Quenched free energy of a disordered gas of trimers on a chain

Rods cover three consecutive sites of an infinite chain without overlapping. A step adds a site, with weight u if a rod starts there or v if it is empty. Steps are independently of type A with (u, v) = (6, 2) or B with (u, v) = (4, 6), equally likely. Bound γ = lim ⟨ln Z⟩/N = −βf per step.

Bounds are rounded outwards (lower ones down, upper ones up), and the gaps between them come from the printed numbers.

The state is how many further sites are already covered, 0, 1 or 2. From the old state (row) to the new (column), the transfer matrices are A = [2 0 6; 1 0 0; 0 1 0] and B = [6 0 4; 1 0 0; 0 1 0].

By Jensen, averaging Z itself bounds γ from above: (1/2)A + (1/2)B = [4 0 5; 1 0 0; 0 1 0] has the characteristic polynomial λ³ − 4λ² − 5 and top eigenvalue 4.2737, so γ ≤ 1.4525. Multiplying each type's matrix by some c > 0 only adds ⟨ln c⟩ to γ, but can improve this annealed bound (Morita). Annealing shifts the types' frequencies to 0.298 and 0.702, and c = (7, 3) counters that. It gives [16 0 27; 5 0 0; 0 5 0], with eigenvalue 18.0677, and subtracting (1/2) ln 7 + (1/2) ln 3 leaves γ ≤ 1.3719. Such weights on runs of 2, 3 and 4 steps give 1.37061, 1.370460 and 1.3704164. From below, ln Z is convex in the entries' logarithms, so each entry may be replaced by its geometric mean: [3.4641 0 4.8990; 1 0 0; 0 1 0] has eigenvalue 3.8029, and γ ≥ 1.3357.

End the product of matrices with the column e = (4, 1, 1), which doesn't change γ. A step M after the k steps W multiplies Z by a weighted mean of the ratios of WMe's components to We's, whatever came earlier. So the mean logarithms of the least and greatest ratio bound γ.
k = 0: Ae = (14, 4, 1): 1 to 4; Be = (28, 4, 1): 1 to 7. So ln 1 ≤ γ ≤ (1/2) ln 4 + (1/2) ln 7, or 0.000 ≤ γ ≤ 1.667.
k = 1: AAe = (34, 14, 4): 17/7 to 4; ABe = (62, 28, 4): 4 to 7; BAe = (88, 14, 4): 22/7 to 4; BBe = (172, 28, 4): 4 to 7. So (1/4) ln(17/7) + (1/2) ln 4 + (1/4) ln(22/7) ≤ γ ≤ (1/2) ln 4 + (1/2) ln 7, or 1.201 ≤ γ ≤ 1.667.
k = 2: AAAe = (92, 34, 14): 17/7 to 7/2; AABe = (148, 62, 28): 74/17 to 7; ABAe = (200, 88, 14): 22/7 to 7/2; ABBe = (368, 172, 28): 184/31 to 7; BAAe = (220, 34, 14): 17/7 to 7/2; BABe = (388, 62, 28): 97/22 to 7; BBAe = (544, 88, 14): 22/7 to 7/2; BBBe = (1048, 172, 28): 262/43 to 7. So 1.325 ≤ γ ≤ 1.600.
k = 3: AAAAe = (268, 92, 34): 17/7 to 67/23; AAABe = (464, 148, 62): 74/17 to 116/23; AABAe = (484, 200, 88): 22/7 to 121/37; AABBe = (904, 368, 172): 184/31 to 43/7; ABAAe = (524, 220, 34): 17/7 to 131/50; ABABe = (944, 388, 62): 97/22 to 118/25; ABBAe = (1172, 544, 88): 22/7 to 293/92; ABBBe = (2264, 1048, 172): 262/43 to 283/46; BAAAe = (608, 92, 34): 17/7 to 152/55; BAABe = (1000, 148, 62): 74/17 to 50/11; BABAe = (1256, 200, 88): 22/7 to 314/97; BABBe = (2320, 368, 172): 184/31 to 43/7; BBAAe = (1376, 220, 34): 17/7 to 43/17; BBABe = (2440, 388, 62): 97/22 to 305/68; BBBAe = (3320, 544, 88): 22/7 to 415/131; BBBBe = (6400, 1048, 172): 262/43 to 43/7. So 1.325 ≤ γ ≤ 1.381.

Gaps are relative to the plain annealed bound's excess over the last row's midpoint, 0.0821.
k | sequences | γ ≥ | γ ≤ | gap | time
3 | 16 | 1.325 | 1.381 | 68% | <0.01 s
4 | 32 | 1.347 | 1.379 | 39% | <0.01 s
5 | 64 | 1.3689 | 1.3789 | 12% | <0.01 s
6 | 128 | 1.3691 | 1.3726 | 4.3% | <0.01 s
7 | 256 | 1.3691 | 1.3707 | 1.9% | <0.01 s
8 | 512 | 1.37022 | 1.37064 | 0.51% | <0.01 s
10 | 2,048 | 1.370376 | 1.370431 | 0.067% | 0.01 s
12 | 8,192 | 1.3704116 | 1.3704198 | 0.010% | 0.05 s
14 | 32,768 | 1.3704125 | 1.3704137 | 0.0015% | 0.2 s
16 | 131,072 | 1.37041343 | 1.37041360 | 0.00021% | 0.8 s

The periodic chain AB = [12 6 8; 6 0 4; 1 0 0] grows at 1.3551 per step, below γ. Long pure stretches, with eigenvalues 2.7777 and 6.1072, give 1.4155, above γ.